Three electrons in a double well, in one dimension

Three electrons (ħ = m = 1) move in the continuum on the whole line, in the potential v(x) = −6/cosh²((x + 1.5)/0.75) − 6/cosh²((x − 1.5)/0.75). They have the softened Coulomb repulsion w(r) = 2/√(r² + 1). E is the lowest doublet.

Bounds, including those on v and orbital energies, are rounded outwards (lower ones down, upper ones up). Gaps come from the printed numbers.

Cutting the line at ±5 with Neumann conditions can only lower E, and v ≥ −0.003 outside. With one, two or three electrons out there, their repulsion dropped and the rest bounded as below, the energy is at least −7.567 − 0.003 = −7.570, −4.119 − 2 × 0.003 = −4.125 or −3 × 0.003 = −0.009. So a lower bound for |x| < 5 holds on the whole line, up to −7.570.

Inside the cuts, orbitals 1 to 5 have energies of at least −4.119, −4.097, −1.375, −1.034, −0.063. Dropping w gives E ≥ −2 × 4.119 − 4.097 = −12.335.

A preliminary trial state gives E ≤ −9.26. Bazley's inequality w ≥ P[P(w + c)⁻¹P]⁻¹P − c holds for any projection P and shift c > 0. If P keeps the orbital products with energy under the cutoff −9.26 + 3c, all others stay at or above −9.26, and a finite matrix gives the bound. Projected singly, the pairs in the orbitals (1,1,2), even or odd under exchange, would trade means for harmonic means:
pair | number | ⟨w⟩ | 1/⟨1/(w + 0.3)⟩ − 0.3
(1,1) even | 1 | 1.221 | 0.993
(1,2) odd | 1.5 | 1.221 − 0.567 ≈ 0.654 | 0.640
(1,2) even | 0.5 | 1.221 + 0.567 ≈ 1.788 | 1.759
First order is about −12.335 + 1.221 + 1.5 × 0.654 + 0.5 × 1.788 ≈ −9.239. The cutoff −8.36 keeps ten doublets and gives −9.283. The best trial state's main configurations in the first eight orbitals have these uncertified weights.
orbitals | energy | in that matrix's lowest state | in the best trial state (hard-wall orbitals)
(1,1,2) | −2 × 4.119 − 4.097 = −12.335 | 0.9953 | 0.9933
(1,2,3) | −4.119 − 4.097 − 1.375 = −9.591 | 0.0030 | 0.0029
(1,1,4) | −2 × 4.119 − 1.034 = −9.272 | 0.0016 | 0.0018
(1,2,5) | −4.119 − 4.097 − 0.063 = −8.279 | left out | 0.0010
(1,3,4) | −4.119 − 1.375 − 1.034 = −6.528 | left out | 0.0003
all others | – | 0.0001 | 0.0007

Rayleigh–Ritz with walls at ±5 gives upper bounds, and gaps are relative to w's effect, 3.07.
c | cutoff | Neumann states | lower | upper | gap | time
0.3 | −8.36 | 10 | −9.283 | −9.251 | 1.0% | 40 ms
0.7 | −7.16 | 26 | −9.272 | −9.256 | 0.52% | 30 ms
1.5 | −4.76 | 66 | −9.2631 | −9.2602 | 0.094% | 40 ms
3 | −0.26 | 245 | −9.26144 | −9.26102 | 0.014% | 60 ms
7 | 11.74 | 1260 | −9.261164 | −9.261146 | 0.00059% | 0.84 s
So −9.261164 ≤ E ≤ −9.261146. Removing electrons in turn (the least spin is lowest, by Lieb–Mattis) leaves two electrons in [−7.56689, −7.56687], costing 1.694256 to 1.694294, then one electron in [−4.11875, −4.11874], costing 3.44812 to 3.44815.

Other repulsions give:
w | E
0.2/√(r² + 1) | [−12.02497, −12.02495]
0.5/√(r² + 1) | [−11.56171, −11.56169]
1/√(r² + 1) | [−10.79194, −10.79190]
3/√(r² + 1) | [−7.74281, −7.74240]